Choosing moments to bound the energy of a 2×3 ladder in the Hubbard model

The six sites have one orbital each, and the seven bonds are 1–2–3, 4–5–6, 1–4, 2–5 and 3–6. The Hamiltonian is H = −t Σ hᵢⱼ + U Σ nᵢ↑nᵢ↓, where hᵢⱼ = Σσ (c†ᵢσ cⱼσ + h.c.) hops along a bond. Here t = 1 and U = 12, so energies are in units of t.

E₀ is the lowest energy of this finite lattice model with four electrons. Which of 11 families of constraints raise a lower bound on it most?

Bounds are rounded outwards (lower ones down, upper ones up). Unless stated otherwise, gaps and percentages come from the printed numbers.

The one-electron levels are ±2.414, ±1 and ±0.414, so four free electrons close a shell below a gap of 0.586, at a total of −6.83. With the interaction, the best determinant found, with Sᶻ = 2, gives E₀ ≤ −3.414, and a numerical eigenvector of spin 0 over 225 determinants gives E₀ ≤ −4.306. Their difference, 0.892, serves as the correlation energy.

A ground state makes the matrix ⟨A†B⟩ positive semidefinite for A, B in any list of operators, and has ⟨A†(Σnᵢ − 4)⟩ = 0, so the least ⟨H⟩ under these conditions is a lower bound. The first list has 1, cᵢσ, nᵢ, nᵢ↑nᵢ↓, cᵢ↑cᵢ↓, the spins Sᵢ and their adjoints. Averaging over spin rotations and the four permutations of the sites that preserve H leaves 42 unknown moments, and the bound is −6.829, which up to rounding is no better than dropping the interaction. No state has the optimal moments found. They make site 1 empty, single and double with probabilities p₀ = 0.250, p₁ = 0.750 and p₂ = 0.000, for which Cauchy–Schwarz limits √(⟨h₁₂⟩² + ⟨h₁₄⟩²) to √(8p₁)(√p₀ + √p₂) = 1.22, yet they have √(0.707² + 1.500²) = 1.66.

At site 2 the equations of motion are
  [c₂↑, H] = −c₁↑ − c₃↑ − c₅↑ + 12n₂↓c₂↑,
  [n₂↓c₂↑, H] = 12n₂↓c₂↑ − (n₂↓c₁↑ − S⁻₂c₁↓ + c†₁↓c₂↑c₂↓) − (n₂↓c₃↑ − S⁻₂c₃↓ + c†₃↓c₂↑c₂↓) − (n₂↓c₅↑ − S⁻₂c₅↓ + c†₅↓c₂↑c₂↓).
They suggest some of these 11 candidates, each taken together with adjoints, spin-rotated images and i ↔ j:
- Hubbard operators: nᵢ↓cᵢ↑ on the 6 sites
- singlet pairs: cᵢ↑cⱼ↓ − cᵢ↓cⱼ↑ on the 7 bonds
- triplet pairs: cᵢ↑cⱼ↑ on the 7 bonds
- spin-dressed electrons: Sᶻᵢcⱼ↑ + S⁻ᵢcⱼ↓ on the 7 bonds
- charge-dressed electrons: nᵢcⱼ↑ on the 7 bonds
- spin-3/2 operators: S⁺ᵢcⱼ↓ on the 7 bonds
- spin-dressed Hubbard operators: Sᶻᵢ(nⱼ↓ − ½)cⱼ↑ + S⁻ᵢ(nⱼ↑ − ½)cⱼ↓ on the 7 bonds
- distant spin dressings: Sᶻᵢcₖ↑ + S⁻ᵢcₖ↓ on the 6 pairs i, k two bonds apart
- distant charge dressings: nᵢcₖ↑ on the 6 pairs i, k two bonds apart
- three-site operators: the spin-½ parts of c†cc, one factor per site, on the 10 connected triples
- three-site density matrices: ρ ⪰ 0 on the 10 connected triples

Each round tries every candidate left. The table gives the share of the remaining gap that it closes, and the best is kept. A row ends when its family is kept. We stop after six rounds. Figures for sets whose bounds aren't printed use unrounded values.

candidate | round 1 | round 2 | round 3 | round 4 | round 5 | round 6
Hubbard operators | 54% | 39%
singlet pairs | 9% | 0.4% | 1% | 0% | 0.2% | 0.2%
triplet pairs | 0% | 0.4% | 0.1% | 0% | 0% | 0%
spin-dressed electrons | 0% | 30% | 29%
charge-dressed electrons | 3% | 6% | 9% | 12% | 18% | 34%
spin-3/2 operators | 0% | 12% | 1% | 0% | 0% | 0%
spin-dressed Hubbard operators | 0% | 7% | 20% | 44%
distant spin dressings | 0% | 10% | 14% | 24% | 40% | 41%
distant charge dressings | 0% | 1% | 1% | 5% | 10% | 18%
three-site operators | <0.1% | 24% | 21% | 42% | 52%
three-site density matrices | 72%

round | added | moments | largest block | seconds for the kept set | E₀ ≥ | gap/correlation energy
1 | three-site density matrices | 232 | 8 | 0.1 | −5.022 | 80%
2 | Hubbard operators | 234 | 8 | 0.1 | −4.740 | 49%
3 | spin-dressed electrons | 256 | 8 | 0.2 | −4.612 | 34%
4 | spin-dressed Hubbard operators | 300 | 12 | 0.2 | −4.478 | 19%
5 | three-site operators | 722 | 27 | 1.5 | −4.388 | 9.2%
6 | distant spin dressings | 811 | 30 | 2.0 | −4.354 | 5.4%

The spin-dressed electrons work together with the three-site density matrices: they raise the bound by under 0.001 in round 1, but by 0.212 in round 2. Once the three-site density matrices are in, the gain from Hubbard operators falls from 1.370 to 0.282. Leaving one family out of the final set multiplies its gap by 2.3 (three-site density matrices), 6.2 (Hubbard operators), 3.7 (spin-dressed electrons), 2.9 (spin-dressed Hubbard operators), 2.1 (three-site operators) and 1.71 (distant spin dressings).

Here are some uncertified moments of the optima found, beside the symmetry-averaged trial state's.

moment | round 1 | round 2 | round 6 | trial state
⟨n₁⟩ | 0.682 | 0.688 | 0.703 | 0.723
⟨n₂⟩ | 0.635 | 0.624 | 0.594 | 0.555
⟨n₁↑n₁↓⟩ | 0.007 | 0.007 | 0.007 | 0.008
⟨n₂↑n₂↓⟩ | 0.014 | 0.010 | 0.008 | 0.008
⟨h₁₂⟩ | 0.837 | 0.758 | 0.691 | 0.645
⟨h₁₄⟩ | 0.780 | 0.812 | 0.730 | 0.772
⟨h₂₅⟩ | 0.802 | 0.676 | 0.671 | 0.776
⟨S₁·S₂⟩ | −0.177 | −0.066 | −0.057 | −0.021
⟨S₁·S₄⟩ | −0.212 | −0.218 | −0.228 | −0.349
⟨S₂·S₅⟩ | −0.189 | −0.202 | −0.099 | −0.151

The mean occupations per one-electron orbital, each rounded on its own, are:

level | round 1 | round 2 | round 6 | trial state
−2.414 | 1.999 | 1.698 | 1.606 | 1.610
−1.000 | 1.019 | 1.379 | 1.312 | 1.464
−0.414 | 0.675 | 0.632 | 0.605 | 0.415
0.414 | 0.163 | 0.072 | 0.148 | 0.086
1.000 | 0.000 | 0.104 | 0.220 | 0.308
2.414 | 0.143 | 0.114 | 0.109 | 0.117

With the multipliers checked in interval arithmetic, the families kept give −4.354 ≤ E₀ ≤ −4.306. For other values of U, here is the bracket with the first list and Hubbard operators, and the share of it that one more family closes.

U | −8 | −2 | 1 | 2 | 4 | 8 | 16
E₀ ≤ | −17.885 | −8.616 | −6.228 | −5.776 | −5.175 | −4.580 | −4.152
E₀ ≥ | −18.376 | −8.908 | −6.346 | −6.105 | −5.839 | −5.583 | −5.386
singlet pairs | 0% | 0% | 0% | 0% | 0% | 0% | 0%
triplet pairs | 0% | 0% | 0% | 0% | 0% | 0% | 0%
spin-dressed electrons | 22% | 29% | 67% | 68% | 66% | 64% | 60%
charge-dressed electrons | 41% | 37% | 37% | 31% | 29% | 30% | 33%
spin-3/2 operators | 0% | 0% | 0% | 0% | 0% | 0% | 0%
spin-dressed Hubbard operators | 7% | 6% | 21% | 21% | 24% | 32% | 41%
distant spin dressings | 9% | 30% | 49% | 44% | 35% | 22% | 13%
distant charge dressings | 19% | 27% | 18% | 13% | 9% | 6% | 4%
three-site operators | 12% | 32% | 37% | 29% | 26% | 23% | 19%
three-site density matrices | 39% | 34% | 43% | 44% | 49% | 58% | 65%